Quenched free energy of a disordered hard-core gas with second-neighbour attraction

No two neighbouring sites of an infinite chain may both be occupied. A step adds a site, with weight u if occupied, times x if it and the site two back both are. Steps are independently of type A with (x, u) = (2, 1) or B with (x, u) = (1, 4), equally likely. Bound γ = lim ⟨ln Z⟩/N = −βf per step.

Bounds are rounded outwards (lower ones down, upper ones up), and the gaps between them come from the printed numbers.

The state is the last two sites, 00, 01 or 10. From the old state (row) to the new (column), the transfer matrices are A = [1 1 0; 0 0 1; 1 2 0] and B = [1 4 0; 0 0 1; 1 4 0].

By Jensen, averaging Z itself bounds γ from above: (1/2)A + (1/2)B = [2 5 0; 0 0 2; 2 6 0]/2 has the characteristic polynomial 2λ³ − 2λ² − 6λ + 1 and top eigenvalue 2.2398, so γ ≤ 0.8064. Multiplying each type's matrix by some c > 0 only adds ⟨ln c⟩ to γ, but can improve this annealed bound (Morita). Annealing shifts the types' frequencies to 0.419 and 0.581, and c = (7, 5) counters that. It gives [12 27 0; 0 0 12; 12 34 0]/2, with eigenvalue 13.0677, and subtracting (1/2) ln 7 + (1/2) ln 5 leaves γ ≤ 0.7925. Such weights on runs of 2, 3 and 4 steps give 0.792049, 0.792030 and 0.792020. From below, ln Z is convex in the entries' logarithms, so each entry may be replaced by its geometric mean: [1 2 0; 0 0 1; 1 2.82843 0] has eigenvalue 2.1406, and γ ≥ 0.7610.

End the product of matrices with the column e = (3, 2, 4), which doesn't change γ. A step M after the k steps W multiplies Z by a weighted mean of the ratios of WMe's components to We's, whatever came earlier. So the mean logarithms of the least and greatest ratio bound γ.
k = 0: Ae = (5, 4, 7): 5/3 to 2; Be = (11, 4, 11): 2 to 11/3. So (1/2) ln(5/3) + (1/2) ln 2 ≤ γ ≤ (1/2) ln 2 + (1/2) ln(11/3), or 0.601 ≤ γ ≤ 0.997.
k = 1: AAe = (9, 7, 13): 7/4 to 13/7; ABe = (15, 11, 19): 19/7 to 3; BAe = (21, 7, 21): 7/4 to 21/11; BBe = (27, 11, 27): 27/11 to 11/4. So (1/2) ln(7/4) + (1/4) ln(19/7) + (1/4) ln(27/11) ≤ γ ≤ (1/4) ln(13/7) + (1/4) ln 3 + (1/4) ln(21/11) + (1/4) ln(11/4), or 0.753 ≤ γ ≤ 0.844.
k = 2: AAAe = (16, 13, 23): 23/13 to 13/7; AABe = (26, 19, 37): 19/7 to 26/9; ABAe = (28, 21, 35): 35/19 to 21/11; ABBe = (38, 27, 49): 27/11 to 49/19; BAAe = (37, 13, 37): 37/21 to 13/7; BABe = (59, 19, 59): 19/7 to 59/21; BBAe = (49, 21, 49): 49/27 to 21/11; BBBe = (71, 27, 71): 27/11 to 71/27. So 0.767 ≤ γ ≤ 0.818.
k = 3: AAAAe = (29, 23, 42): 23/13 to 42/23; AAABe = (45, 37, 64): 64/23 to 37/13; AABAe = (49, 35, 70): 35/19 to 70/37; AABBe = (65, 49, 92): 92/37 to 49/19; ABAAe = (50, 37, 63): 37/21 to 9/5; ABABe = (78, 59, 97): 97/35 to 59/21; ABBAe = (70, 49, 91): 49/27 to 13/7; ABBBe = (98, 71, 125): 125/49 to 71/27; BAAAe = (68, 23, 68): 23/13 to 68/37; BAABe = (102, 37, 102): 102/37 to 37/13; BABAe = (112, 35, 112): 35/19 to 112/59; BABBe = (146, 49, 146): 146/59 to 49/19; BBAAe = (89, 37, 89): 37/21 to 89/49; BBABe = (135, 59, 135): 135/49 to 59/21; BBBAe = (133, 49, 133): 49/27 to 133/71; BBBBe = (179, 71, 179): 179/71 to 71/27. So 0.777 ≤ γ ≤ 0.807.

Gaps are relative to the plain annealed bound's excess over the last row's midpoint, 0.0144.
k | sequences | γ ≥ | γ ≤ | gap | time
3 | 16 | 0.777 | 0.807 | 208% | <0.01 s
4 | 32 | 0.782 | 0.802 | 139% | <0.01 s
5 | 64 | 0.786 | 0.798 | 83% | <0.01 s
6 | 128 | 0.7884 | 0.7956 | 50% | <0.01 s
7 | 256 | 0.7898 | 0.7943 | 31% | <0.01 s
8 | 512 | 0.7906 | 0.7934 | 19% | <0.01 s
10 | 2,048 | 0.7914 | 0.7926 | 8.3% | 0.01 s
12 | 8,192 | 0.79181 | 0.79222 | 2.8% | 0.05 s
14 | 32,768 | 0.79193 | 0.79210 | 1.2% | 0.2 s
16 | 131,072 | 0.791983 | 0.792044 | 0.42% | 0.7 s
18 | 524,288 | 0.792002 | 0.792026 | 0.17% | 3 s

The periodic chain AB = [1 4 1; 1 4 0; 1 4 2] grows at 0.8341 per step, above γ. Long pure stretches, with eigenvalues 1.8019 and (1 + √17)/2, give 0.7647, below γ.